A four-state model of the quadrupole moment Θ_xx of carbonyl fluoride, bounded by hand

Carbonyl fluoride, F₂CO, is planar (yz), with C–O in that order along the twofold axis z. It has C–F = 1.32 Å, C–O = 1.17 Å and ∠FCO = 126°. Take the Coulomb Hamiltonian Ĥ of 24 electrons (8 more are frozen) in 14 orbitals: 4a₁² 2b₂² 5a₁² 6a₁² 3b₂² 1b₁² 7a₁² 1a₂² 8a₁² 4b₂² 2b₁² 5b₂² of Hartree–Fock (RHF) in cc-pVDZ, and the lowest 2 of the 4 virtual combinations closest to the STO-3G space. A is the quadrupole moment Θ_xx, ½Σq(3x² − r²) over all charges q, about the centre of nuclear charge (in ea₀²).

Keep only the RHF determinant Φ and the normalized parts 2b₁² → 3b₁² of ĤΦ, 2b₁ → 3b₁ of AΦ and 6a₁ 1b₁ → 3b₁ 9a₁ of ĤΦ. In that order, rounding defines a finite model. With rows separated by semicolons, the energy above Φ's, in 0.01 Eh, is
H = [0, 13, 0, 10; 13, 96, −13, 0; 0, −13, 55, 6; 10, 0, 6, 184],
and A = 2.924 + 0.1B, with
B = [0, 0, 15, 0; 0, −22, 15, 0; 15, 15, −11, 0; 0, 0, 0, −28].
Enclose ⟨B⟩ in the lowest eigenvector ψ of H, whose eigenvalue is E₀. Bounds are rounded outwards.

The bounds on s² and 2sΔ, and the second proof's energy U, are rounded up before they are used. Widths and the percentage come from the printed numbers.

Without its first row and column, H has Gershgorin discs that start at 96 − 13 = 83, 55 − 13 − 6 = 36 and 184 − 6 = 178. By interlacing, its second eigenvalue is at least β = 36. The discs of B give −41 ≤ B ≤ 19. A trial vector with mean energy U and variance σ² is within an angle of ψ whose sine s obeys s² ≤ σ²/(σ² + (β − U)²). If B has mean b and variance Δ² in it, splitting ψ along and across it gives b − 2sΔ − s²(b + 41) ≤ ⟨B⟩ ≤ b + 2sΔ + s²(19 − b).

Φ itself has U = b = 0, σ² = 13² + 10² = 269 and Δ² = 15² = 225. So s² ≤ 269/(269 + 36²) ≈ 0.172, 2sΔ ≤ 12.5, and ⟨B⟩ lies in [−20, 16].

First-order perturbation theory gives (1, −13/96, 0/55, −10/184), and 20 times that rounds to v = (20, −3, 0, −1). Then v·v = 410, Hv = (−49, −28, 33, 16) and Bv = (0, 66, 255, 28), so U = −912/410 ≈ −2.22439, σ² = 4530/410 − U² ≈ 6.1009, b = −226/410 ≈ −0.551 and Δ² = 70165/410 − b² ≈ 170.8. So s² ≤ 6.1009/(6.1009 + 38.224²) ≈ 0.00416, 2sΔ ≤ 1.69, and ⟨B⟩ lies in [−2.5, 1.3].

Correcting each entry but the first by its residual over H_ii − U gives (20, −3 + 34.7/98.2, −33/57.2, −1 − 13.8/186.2), and 5 times that rounds to v = (100, −13, −3, −5). Then v·v = 10203, Hv = (−219, 91, −26, 62) and Bv = (−45, 241, 1338, 140), so U = −23315/10203 ≈ −2.285112, σ² = 60762/10203 − U² ≈ 0.73357, b = −12347/10203 ≈ −1.210 and Δ² = 1869950/10203 − b² ≈ 181.8. So s² ≤ 0.73357/(0.73357 + 38.285²) ≈ 0.000501, 2sΔ ≤ 0.604, and ⟨B⟩ lies in [−1.9, −0.5].

A second proof needs no gap. If H + λB − L is positive, its mean in ψ gives λ⟨B⟩ ≥ L − E₀ ≥ L − U, with U = −2.2851 from the last v. Each L is just under the lowest eigenvalue of H + λB, found numerically, at the best of 12 round λ of each sign. For λ = 0.05 and L = −2.3557 that matrix is [2.3557, 13, 0.75, 10; 13, 97.2557, −12.25, 0; 0.75, −12.25, 56.8057, 6; 10, 0, 6, 184.9557]. Eliminating from the last row up, exactly but shown rounded, leaves [1.81503, 13, 0.4256; 13, 97.2557, −12.25; 0.4256, −12.25, 56.61106], then [1.81183, 13.09209; 13.09209, 94.60494], and finally 1.81183 − 13.09209²/94.60494 ≈ 5×10⁻⁵. All pivots are positive, so ⟨B⟩ ≥ (−2.3557 + 2.2851)/0.05 = −1.412.

For λ = −0.05 and L = −2.2437 that matrix is [2.2437, 13, −0.75, 10; 13, 99.3437, −13.75, 0; −0.75, −13.75, 57.7937, 6; 10, 0, 6, 187.6437]. Eliminating from the last row up, exactly but shown rounded, leaves [1.71078, 13, −1.06975; 13, 99.3437, −13.75; −1.06975, −13.75, 57.60185], then [1.69091, 12.74464; 12.74464, 96.06147], and finally 1.69091 − 12.74464²/96.06147 ≈ 5×10⁻⁵. All pivots are positive, so ⟨B⟩ ≤ (−2.2437 + 2.2851)/(−0.05) = −0.828.

The second proof's interval is 2.4 times narrower than the first proof's best. Together they put ⟨B⟩ in [−1.412, −0.828], and this model's ⟨A⟩ in [2.7828, 2.8412] ea₀². Diagonalization (uncertified) gives E₀ = −2.2914, a second eigenvalue of 51.2 against β = 36, and ⟨B⟩ = −1.120, of whose size the width is 52%. With all ¹A₁ states of these orbitals, ⟨A⟩ would be 2.63; the bounds cover neither the truncation nor the rounding.